Temple's bound by hand for the lowest Pᵉ level of charges −1, −1, +3 with masses 4, 1, 36

Particles 1, 2 and 3 have charges −1, −1, +3 and masses 4, 1, 36, and move in continuous space. With ħ = 1,
H = p₁²/8 + p₂²/2 + p₃²/72 − 3/r₁ − 3/r₂ + 1/r₁₂,
where r₁ and r₂ are measured from particle 3 and p₃ = −p₁ − p₂.
The Pᵉ sector has L = 1 and even parity. It has no s orbitals, so its continuum starts at E∞ = −4.05, the 2p energy of the pair (1, 3), whose reduced mass is 3.6. Enclose its lowest level E₁ with a single exponential, relative to the binding energy B = E∞ − E₁.

Bounds are rounded outwards (lower ones down, upper ones up). Gaps and the final percentages come from the printed numbers.

Removing the recoil. Particle 3's kinetic energy and a share of particle 1's attraction form a hydrogenic problem, with no s wave in this sector, so p₃²/72 − 0.3/r₁ ≥ −36 × 0.3²/8. That leaves an atom with a fixed centre:
H ≥ H′ = p₁²/8 + p₂²/2 − 2.7/r₁ − 3/r₂ + 1/r₁₂ − 0.405

The next level. Removing the positive term 1/r₁₂ lowers the first levels to −5.175 (2p2p), −4.55 (2p3p), −4.33125 (2p4p) and −4.23 (2p5p). On 2p2p, 2p3p and 2p4p, r₁₂ has the matrix D ≈ [1.7406, −0.57248, −0.23709; −0.57248, 4.2000, −1.2439; −0.23709, −1.2439, 7.6856], and by Cauchy–Schwarz 1/r₁₂ is at least the operator that is D⁻¹ on them and 0 elsewhere (Bazley's projection). Adding D⁻¹ to their energies gives [−4.56523, 0.09315, 0.03389; 0.09315, −4.28569, 0.04565; 0.03389, 0.04565, −4.19270], with eigenvalues −4.5944, −4.2874 and −4.1619. 2p5p and the higher states stay put, so, rounding down, E₂ ≥ −4.288. With no level in between, (H − E₁)(H + 4.288) ≥ 0, which is Temple's E₁ ≥ ⟨H⟩ − σ²/(−4.288 − ⟨H⟩) for a state with ⟨H⟩ < −4.288 and variance σ².

An uncorrelated function. Take φ = A exp(−5.4r₁ − r₂), with wⱼ = xⱼ + iyⱼ, A = w₁z₂ − z₁w₂ and θᵢ the angle at particle i:
Hφ/φ = −1643/360 − 17/(18r₂) + 1/r₁₂ − 0.15 cos θ₃.
Here ⟨1/r₂⟩ = 0.5, ⟨1/r₁₂⟩ ≈ 0.48483 and ⟨cos θ₃⟩ = 0, so ⟨H⟩ ≈ −4.56389 − 0.47222 + 0.48483 = −4.55128, which rounds up to −4.5512. Also ⟨1/r₁₂²⟩ ≈ 0.30701, ⟨1/r₂²⟩ = 1/3, ⟨1/(r₂r₁₂)⟩ ≈ 0.31227, ⟨cos² θ₃⟩ = 0.2 and ⟨cos θ₃/r₁₂⟩ ≈ 0.025872. The covariances of 1/r₂, 1/r₁₂ and cos θ₃ are
[0.08333, 0.06986, 0; 0.06986, 0.07195, 0.02587; 0, 0.02587, 0.2000].
Weighted by the coefficients in Hφ/φ, the diagonal gives 0.0743 + 0.0720 + 0.0045 and the cross terms −0.1397, so σ² ≈ 0.0111. Subtracting 0.0111/0.2632 gives −4.5934 ≤ E₁ ≤ −4.5512.

For scale, a separate calculation with 91 Hylleraas terms gives −4.552825 ≤ E₁ ≤ −4.552805, whose upper end gives B ≈ 0.503. These are several choices of exp(−αr₁ − βr₂ + γr₁₂), some tuned on a coarse grid:
choice | α, β, γ | E₁ ≤ | σ² | E₁ ≥ | gap/B
hydrogenic | 5.4, 1.4594…, 0 | −4.4577 | 0.125 | −5.195 | 1.5
tuned for ⟨H⟩ at γ = 0 | 5.4, 1, 0 | −4.5512 | 0.0111 | −4.5934 | 0.084
tuned for Temple at γ = 0 | 5.4, 1, 0 | −4.5512 | 0.0111 | −4.5934 | 0.084
tuned for ⟨H⟩ | 5.4, 1, 0 | −4.5512 | 0.0111 | −4.5934 | 0.084
tuned for Temple | 5.4, 1, 0 | −4.5512 | 0.0111 | −4.5934 | 0.084
exact cusps | 5.4, 1.4594…, 0.4 | −4.5241 | 0.1065 | −4.976 | 0.90

One more term, ψ = (1 + t f) A exp(−5.4r₁ − r₂), with t chosen for the lower bound:
f | t | E₁ ≤ | σ² | E₁ ≥ | gap/B
r₁₂ | 0.024 | −4.5506 | 0.0108 | −4.5918 | 0.082
r₁r₂ cos θ₃ | 0.012 | −4.551399 | 0.01051 | −4.5914 | 0.080
r₂² | 0.05 | −4.53119 | 0.0131 | −4.5851 | 0.11
(r₁₂ − r₂) | 0.027 | −4.55124 | 0.0106 | −4.5916 | 0.080
The table leaves out f = r₁₂², (r₁ − r₂)², r₁r₂, r₁ and r₂, each of which removes under 3% of the lower bound's error. For f = r₂², in Lehmann's form, E₁ ≥ −4.288 + ‖(H + 4.288)ψ‖²/⟨ψ|H + 4.288|ψ⟩ ≈ −4.288 − (0.08040 + 1.075t + 4.503t²)/(0.2633 + 3.912t + 12.22t²), which at t = 0.05 is at least −4.5851.

Measured from −4.552805, that function's upper bound is 4.3% of B higher and its lower bound 6.4% lower, against 120% without repulsion. Bazley's small matrix itself gives E₁ ≥ −4.595, which is 8.4% lower.